Frustrating spins 1/2 on a strip of 5 edge-sharing triangles

All 7 sites have spin s = 1/2. H = Σ J Sᵢ·Sⱼ over 11 bonds:
J = 2 on 2–4, 4–6
J = 1 on 1–2, 2–3, 5–6, 6–7
J = x on 1–3, 3–4, 3–5, 4–5, 5–7
As x rises from 0, bound the first point x* at which the ground state's total spin changes.

Bounds are rounded outwards (lower ones down, upper ones up), and the intercepts and slopes of the states' lines are rounded up. Percentages come from the printed bounds.

Write H = A + xB. For x ≤ 0, Lieb–Mattis applies to the sublattices {1,3,4,5,7} and {2,6}, of spins 5×1/2 = 5/2 and 2×1/2 = 1, so S = 3/2. Let E be the lowest energy with S = 3/2, and F that of the other 3 sectors. Certified diagonalization (<0.1 s) gives, at x = 0:
S | multiplets | energy ≥ | slope ⟨B⟩ ≤
1/2 | 14 | −3.001 | 0.435
3/2 | 14 | −3.263 | 1.126
5/2 | 6 | −1.501 | 0.901
7/2 | 1 | 1.999 | 1.251

Split B into solvable pieces, with S(…) summing spins:
  0.5 S₃·S(1,4,5) ≥ −0.5×(1/2)×(3/2 + 1) = −0.625; likewise S₅·S(3,4,7)
  0.5 S₃·S(1,4) ≥ −0.5×(1/2)×(1 + 1) = −0.5; likewise S₅·S(4,7)
Pairs in several pieces get their full J: 2×0.5 = 1 on 1–3, 3–4, 3–5 (and pairs equivalent by symmetry). So B ≥ −2×0.625 − 2×0.5 = −2.25. By Weyl, F ≥ −3.001 − 2.25x while E's state at x = 0 gives E ≤ −3.262 + 1.126x, so x* ≥ 0.261/3.376 ≥ 0.0773.

E and F are concave, so they lie above their chords and below their states' lines ⟨A⟩ + x⟨B⟩. The spin holds while one of E's lines is under F's chords, and has changed once one of F's lines is under E's chords. A coarse scan first finds the spin changed at x = 0.5, so start there.
x = 0.5: E ≥ −2.718 with line −3.236 + 1.039x, and F ≥ −3.303 (S = 1/2) with line −2.854 − 0.896x.
  −3.262 + 1.126x minus F's chord is −0.261 at 0 and 0.604 at 0.5, so x* ≥ 0.5×0.261/0.865 ≥ 0.150.
  −2.854 − 0.896x minus E's chord is 0.409 at 0 and −0.584 at 0.5, so x* ≤ 0.5×0.409/0.993 ≤ 0.206.
x = 0.18: E ≥ −3.062 with line −3.26 + 1.104x, and F ≥ −3.033 (S = 1/2) with line −2.907 − 0.693x.
  [0, 0.18] is safe: at worst, at 0.18, −3.061 < −3.033.
  −3.26 + 1.104x minus F's chord is −0.02828 at 0.18 and 0.595 at 0.5, so x* ≥ 0.18 + 0.32×0.02828/0.62328 ≥ 0.1945.
  −2.907 − 0.693x minus E's chord is 0.03026 at 0.18 and −0.5355 at 0.5, so x* ≤ 0.18 + 0.32×0.03026/0.56576 ≤ 0.1972.
x = 0.198: E ≥ −3.0422 with line −3.2601 + 1.1014x, and F ≥ −3.0455 (S = 1/2) with line −2.8999 − 0.7349x.
  −3.2601 + 1.1014x minus F's chord is −0.028848 at 0.18 and 0.0034772 at 0.198, so x* ≥ 0.18 + 0.018×0.028848/0.0323252 ≥ 0.1960.
  −2.8999 − 0.7349x minus E's chord is 0.029818 at 0.18 and −0.0032102 at 0.198, so x* ≤ 0.18 + 0.018×0.029818/0.0330282 ≤ 0.1963.

So 0.1960 ≤ x* ≤ 0.1963. The width is 0.15% of the lower end, and Weyl's bound reached 39% of that end. To first order in x, S = 1/2 would cross at (−3.001 + 3.263)/(1.126 − 0.435) ≈ 0.379. Classical spins start to cant near 0.186. Further diagonalization finds a ground state with S = 1/2 at x = 0.197, 0.5, 1, 1.5, 2, 3, 5 and 10.